Lattice gas on the Shastry–Sutherland lattice, with V₁, V₂, V₃ and W

The infinite Shastry–Sutherland lattice has sites (1,−2), (−2,−1), (2,1), (−1,2), repeated with periods (6,0) and (0,6), with metric R² = x² + y². Each site has an occupation n = 0 or 1, and H = Σ V nᵢnⱼ + Σ W nᵢnⱼnₖ, counting each pair once, with couplings labelled by symmetry class. W acts on every image of the right triangle (1,−2), (2,1), (−1,2) (2 per site).

class | R² | example | pairs per site
1 | 8 | (4,−1) to (2,1) | 1/2
2 | 10 | (2,1) to (−1,2) | 2
3 | 20 | (−2,−1) to (2,1) | 1

Bound the least energy per site E₀ at each density θ from 0 to 1, for (V₁, V₂, V₃, W) = (4, 2, −2, −1), (4, 3, 1, −1), (8, 2, −1, 1), (20, 16, 3, −4) and (5, 2, −1, 1).

With spatial averages θ = ⟨n⟩, P = ⟨nᵢnⱼ⟩ and T = ⟨nᵢnⱼnₖ⟩, the energy per site is E = (1/2)V₁P₁ + 2V₂P₂ + V₃P₃ + 2WT. An inequality that holds in every state of a small cluster can be averaged over all the cluster's symmetry images. That makes it a linear constraint on these moments in any configuration, periodic or not. Below, a, b, c, … are the values on a cluster's sites, in order, and brackets give the classes of their pairs. Coexisting domains of two structures attain the chord between their points (θ, E). Kanamori's method proves a chord to be E₀ by writing E minus the chord as a sum of nonnegative terms.

For (4, 2, −2, −1), E = 2P₁ + 4P₂ − 2P₃ − 2T. A search of periodic cells suggests these structures, with moments (θ, P₁, P₂, P₃, T):
I: the empty lattice; (0, 0, 0, 0, 0); E = 0
II: particles only where x − y ≡ 1, 11 mod 12 (8-site cell); (1/4, 0, 0, 1/4, 0); E = −1/2
III: particles only where 3x + y ≡ 1, 11 mod 12 (8-site cell); (1/2, 0, 1/4, 1/2, 1/4); E = −1/2
IV: vacancies only where x − y ≡ 1, 11 mod 12 (8-site cell); (3/4, 1/2, 1/2, 3/4, 1/2); E = 1/2
V: the full lattice; (1, 1, 1, 1, 1); E = 2

On the right triangle a (1,−2), b (2,1), c (−1,2) [ab in class 2; abc in T], L₁ = ⟨ab(1−c)⟩ = P₂ − T ≥ 0.
On the right triangle a (1,−2), b (2,1), c (−1,2) [ab in class 2; ac in 3; abc in T], L₂ = ⟨a(1−b)(1−c)⟩ = θ − P₂ − P₃ + T ≥ 0.
Chord I–II is exact, as E + 2θ = 4L₁ + 2L₂ + 2P₁ + 2P₂ ≥ 0.
On a (1,−2), b (−4,1), c (2,1), d (−1,2), e (1,4) [de in 1; ac, bd, cd, ce in 2; ad in 3; ab, be in a further class 5, with R² = 34; ae, bc in a further class 6, with R² = 36], the integer N = b+c+2d+e−a has ⟨N⟩ = 4θ and ⟨N²⟩ = 8θ + 4P₁ + 8P₂ − 4P₃, so (N−1)(N−2) ≥ 0 gives L₃ = 1 − 2θ + 2P₁ + 4P₂ − 2P₃ ≥ 0.
Chord II–III is exact, as E + 1/2 = 3L₁ + L₂ + (1/2)L₃ + P₁ ≥ 0.
On (4,−1), (2,1) [in class 1], L₄ = ⟨(1−a)(1−b)⟩ = 1 − 2θ + P₁ ≥ 0.
On the sites of L₃, N = b+c+2d+e−a has ⟨N⟩ = 4θ and ⟨N²⟩ = 8θ + 4P₁ + 8P₂ − 4P₃, so (N−2)(N−3) ≥ 0 gives L₅ = 3 − 6θ + 2P₁ + 4P₂ − 2P₃ ≥ 0.
Chord III–IV is exact, as E − (4θ − 5/2) = 3L₁ + L₂ + L₄ + (1/2)L₅ ≥ 0.
On (2,1), (−1,2) [in class 2], L₆ = ⟨(1−a)(1−b)⟩ = 1 − 2θ + P₂ ≥ 0.
Chord IV–V is exact, as E − (6θ − 4) = 4L₁ + 2L₂ + 2L₄ + 2L₆ ≥ 0.

So at chemical potential μ the ground state has θ = 1/4 for −2 < μ < 0, θ = 1/2 for 0 < μ < 4 and θ = 3/4 for 4 < μ < 6. A linear program at fixed θ also bounds E₀, starting from the range that the one-site moment leaves each term alone (Fréchet's inequalities). The table gives its bound at the θ of II, III and IV as larger clusters are admitted, and the worst gap there, relative to the 5/4 by which III beats a random arrangement with the same θ, which has E = 3/4.

θ | 1/4 | 1/2 | 3/4 | gap
each term alone (Fréchet) | −1 | −2 | 0 | 120%
plus L on ≤ 3 sites | −1/2 | −1 | 1/2 | 40%
plus L on ≤ 5 sites | −1/2 | −1/2 | 1/2 | 0

For (4, 3, 1, −1), E = 2P₁ + 6P₂ + P₃ − 2T. The candidates are:
I: θ = 0, E = 0
VI: particles only where x − y ≡ 1 mod 3 (4-site cell); (1/4, 0, 0, 0, 0); E = 0
VII: particles only where y ≡ 1, 5 mod 9 (12-site cell); (1/3, 0, 0, 1/6, 0); E = 1/6
VIII: particles only at (1,−8), (4,−7), (1,−2), (−2,−1), (−10,1), (2,1), (−7,2), (−1,2), with periods (6,6), (12,−12) (16-site cell); (1/2, 0, 1/4, 3/8, 1/4); E = 11/8
IX: vacancies only where 2x − y ≡ 0, 1, 3, 4 mod 10 (20-site cell); (3/5, 1/5, 3/10, 2/5, 1/5); E = 11/5
X: vacancies only where y ≡ 1, 5 mod 9 (12-site cell); (2/3, 1/3, 1/3, 1/2, 1/6); E = 17/6
IV: θ = 3/4, E = 15/4
V: θ = 1, E = 7

Chord I–VI is exact, as E = 2L₁ + 2P₁ + 4P₂ + P₃ ≥ 0.
On the square a (1,−2), b (−2,−1), c (2,1), d (−1,2), add these lines, whose means follow the arrows:
  −4(a + b + c + d) → −16θ
  4(ab + ac + bd + cd) → 16P₂
  4(ad + bc) → 8P₃
  −3(abc + abd + acd + bcd) → −12T
Over 2⁴ states the least sum is −4, so L₇ = 1 − 4θ + 4P₂ + 2P₃ − 3T ≥ 0.
Chord VI–VII is exact, as E − (2θ − 1/2) = (1/2)L₁ + (1/2)L₇ + 2P₁ + (7/2)P₂ ≥ 0.
On (2,1), (−1,2), (1,4) [bc in 1; ab, ac in 2], (a+b+c−1)(a+b+c−2) ≥ 0 gives L₈ = 1 − 3θ + P₁ + 2P₂ ≥ 0.
Chord VII–VIII is exact, as E − ((29/4)θ − 9/4) = (1/2)L₁ + (1/2)L₇ + (7/4)L₈ + (1/4)P₁ ≥ 0.
On a (1,−2), b (4,−1), c (2,1), d (−1,2), e (1,4), add:
  −2(a + e) − 3(b + c) → −10θ
  2bc + de → 3P₁
  2(ab + ac) + cd + ce → 6P₂
  be − bd → 0, in class 5
  −2acd → −2T
Over 2⁵ states the least sum is −4, so L₉ = 4 − 10θ + 3P₁ + 6P₂ − 2T ≥ 0.
Chord VIII–IX is exact, as E − ((33/4)θ − 11/4) = (1/2)L₇ + (5/4)L₈ + (1/4)L₉ ≥ 0.
On (1,−2), (2,1), (−1,2) [ab, bc in 2; ac in 3; abc in T], L₁₀ = ⟨(1−a)(1−b)(1−c)⟩ = 1 − 3θ + 2P₂ + P₃ − T ≥ 0.
Chord IX–X is exact, as E − ((19/2)θ − 7/2) = (1/2)L₈ + (1/2)L₉ + L₁₀ ≥ 0.
Chord X–IV is exact, as E − (11θ − 9/2) = L₄ + (1/2)L₅ + 2L₁₀ ≥ 0.
Chord IV–V is exact, as E − (13θ − 6) = (1/2)L₁ + 2L₄ + (7/2)L₆ + (1/2)L₇ ≥ 0.
So θ = 1/4 for 0 < μ < 2, θ = 1/3 for 2 < μ < 29/4, θ = 1/2 for 29/4 < μ < 33/4, θ = 3/5 for 33/4 < μ < 19/2, θ = 2/3 for 19/2 < μ < 11 and θ = 3/4 for 11 < μ < 13. At θ = 1/3 the linear program's bound, with Fréchet's inequalities always kept, drops from 1/6 to 0 without L₇. No other single L matters there.

For (8, 2, −1, 1), E = 4P₁ + 4P₂ − P₃ + 2T. The candidates are:
I: θ = 0, E = 0
II: θ = 1/4, E = −1/4
VII: θ = 1/3, E = −1/6
XI: particles only where 2x − y ≡ 0, 1, 3, 4 mod 10 (20-site cell); (2/5, 0, 1/10, 1/5, 0); E = 1/5
XII: particles only at (4,−7), (5,−4), (1,−2), (−2,−1), (−10,1), (2,1), (−7,2), (1,4), with periods (6,6), (12,−12) (16-site cell); (1/2, 0, 1/4, 3/8, 1/8); E = 7/8
X: θ = 2/3, E = 5/2
XIII: vacancies only where x + y ≡ 1 mod 3 (4-site cell); (3/4, 1/2, 1/2, 1/2, 1/4); E = 4
V: θ = 1, E = 9

Chord I–II is exact, as E + θ = L₂ + 4P₁ + 5P₂ + T ≥ 0.
Chord II–VII is exact, as E − (θ − 1/2) = (1/2)L₃ + 3P₁ + 2P₂ + 2T ≥ 0.
On the sites of L₉, add:
  d − (b + c + e) → −2θ
  2bc + de → 3P₁
  2ab + ce − cd → 2P₂
  −2ad → −2P₃
  be − bd → 0, in class 5
  2acd → 2T
Over 2⁵ states the least sum is −1, so L₁₁ = 1 − 2θ + 3P₁ + 2P₂ − 2P₃ + 2T ≥ 0.
Chord VII–XI is exact, as E − ((11/2)θ − 2) = (3/2)L₈ + (1/2)L₁₁ + P₁ + T ≥ 0.
On the sites of L₇, add:
  a + b + c + d → 4θ
  −2(ab + ac + bd + cd) → −8P₂
  −2(ad + bc) → −4P₃
  3(abc + abd + acd + bcd) → 12T
Over 2⁴ states the least sum is 0, so L₁₂ = θ − 2P₂ − P₃ + 3T ≥ 0.
Chord XI–XII is exact, as E − ((27/4)θ − 5/2) = (9/4)L₈ + (1/4)L₁₁ + (1/2)L₁₂ + P₁ ≥ 0.
Chord XII–X is exact, as E − ((39/4)θ − 4) = (1/2)L₂ + (5/4)L₄ + (11/4)L₈ + (1/2)L₁₂ ≥ 0.
Chord X–XIII is exact, as E − (18θ − 19/2) = (1/2)L₂ + 4L₄ + (11/2)L₆ + (1/2)L₁₂ ≥ 0.
On (−2,−1), (2,1) [in class 3], L₁₃ = ⟨(1−a)(1−b)⟩ = 1 − 2θ + P₃ ≥ 0.
Chord XIII–V is exact, as E − (20θ − 11) = 2L₂ + 4L₄ + 6L₆ + L₁₃ ≥ 0.
So θ = 1/4 for −1 < μ < 1, θ = 1/3 for 1 < μ < 11/2, θ = 2/5 for 11/2 < μ < 27/4, θ = 1/2 for 27/4 < μ < 39/4, θ = 2/3 for 39/4 < μ < 18 and θ = 3/4 for 18 < μ < 20. At θ = 2/3 the linear program's bound drops from 5/2 to 7/3 without L₁₂. No other single L matters there.

For (20, 16, 3, −4), E = 10P₁ + 32P₂ + 3P₃ − 8T. The candidates are:
I: θ = 0, E = 0
VI: θ = 1/4, E = 0
VII: θ = 1/3, E = 1/2
XIV: particles only where x ≡ 1 mod 2 (4-site cell); (1/2, 1/2, 0, 1/2, 0); E = 13/2
X: θ = 2/3, E = 85/6
IV: θ = 3/4, E = 77/4
V: θ = 1, E = 37

Chord I–VI is exact, as E = 8L₁ + 10P₁ + 24P₂ + 3P₃ ≥ 0.
Chord VI–VII is exact, as E − (6θ − 3/2) = (7/2)L₁ + (3/2)L₇ + 10P₁ + (45/2)P₂ ≥ 0.
Chord VII–XIV is exact, as E − (36θ − 23/2) = (7/2)L₁ + (3/2)L₇ + 10L₈ + (5/2)P₂ ≥ 0.
On a (1,−2), b (4,−1), c (2,1), d (−1,2), e (5,2), f (1,4), add:
  −(a + d + e + f) − 2(b + c) → −8θ
  bc + df → 2P₁
  ab + ac + be + cd + ce + cf → 6P₂
  −(acd + cef) → −2T
Over 2⁶ states the least sum is −3, so L₁₄ = 3 − 8θ + 2P₁ + 6P₂ − 2T ≥ 0.
Chord XIV–X is exact, as E − (46θ − 33/2) = (1/2)L₅ + 5L₈ + 4L₁₀ + 2L₁₄ ≥ 0.
Chord X–IV is exact, as E − (61θ − 53/2) = 5L₄ + (5/2)L₅ + 6L₆ + 8L₁₀ ≥ 0.
Chord IV–V is exact, as E − (71θ − 34) = (7/2)L₁ + 10L₄ + (45/2)L₆ + (3/2)L₇ ≥ 0.
So θ = 1/4 for 0 < μ < 6, θ = 1/3 for 6 < μ < 36, θ = 1/2 for 36 < μ < 46, θ = 2/3 for 46 < μ < 61 and θ = 3/4 for 61 < μ < 71. At θ = 1/3 the linear program's bound drops from 1/2 to 0 without L₇. No other single L matters there.

For (5, 2, −1, 1), E = (5/2)P₁ + 4P₂ − P₃ + 2T. The candidates are:
I: θ = 0, E = 0
II: θ = 1/4, E = −1/4
VII: θ = 1/3, E = −1/6
XIV: θ = 1/2, E = 3/4
X: θ = 2/3, E = 2
XIII: θ = 3/4, E = 13/4
V: θ = 1, E = 15/2

Chord I–II is exact, as E + θ = L₂ + (5/2)P₁ + 5P₂ + T ≥ 0.
Chord II–VII is exact, as E − (θ − 1/2) = (1/2)L₃ + (3/2)P₁ + 2P₂ + 2T ≥ 0.
On the sites of L₁₄, add:
  −(b + c) → −2θ
  bc + df → 2P₁
  ab + be → 2P₂
  −(ad + ef) → −2P₃
  acd + cef → 2T
Over 2⁶ states the least sum is −1, so L₁₅ = 1 − 2θ + 2P₁ + 2P₂ − 2P₃ + 2T ≥ 0.
Chord VII–XIV is exact, as E − ((11/2)θ − 2) = (3/2)L₈ + (1/2)L₁₅ + T ≥ 0.
Chord XIV–X is exact, as E − ((15/2)θ − 3) = (1/6)L₅ + (1/3)L₆ + (13/6)L₈ + (2/3)L₁₂ ≥ 0.
Chord X–XIII is exact, as E − (15θ − 8) = (1/2)L₂ + (5/2)L₄ + (11/2)L₆ + (1/2)L₁₂ ≥ 0.
Chord XIII–V is exact, as E − (17θ − 19/2) = 2L₂ + (5/2)L₄ + 6L₆ + L₁₃ ≥ 0.
So θ = 1/4 for −1 < μ < 1, θ = 1/3 for 1 < μ < 11/2, θ = 1/2 for 11/2 < μ < 15/2, θ = 2/3 for 15/2 < μ < 15 and θ = 3/4 for 15 < μ < 17. At θ = 2/3 the linear program's bound drops from 2 to 11/6 without L₁₂. No other single L matters there.

The searches whose results were kept took 0.3 s, with candidate clusters and inequalities already listed.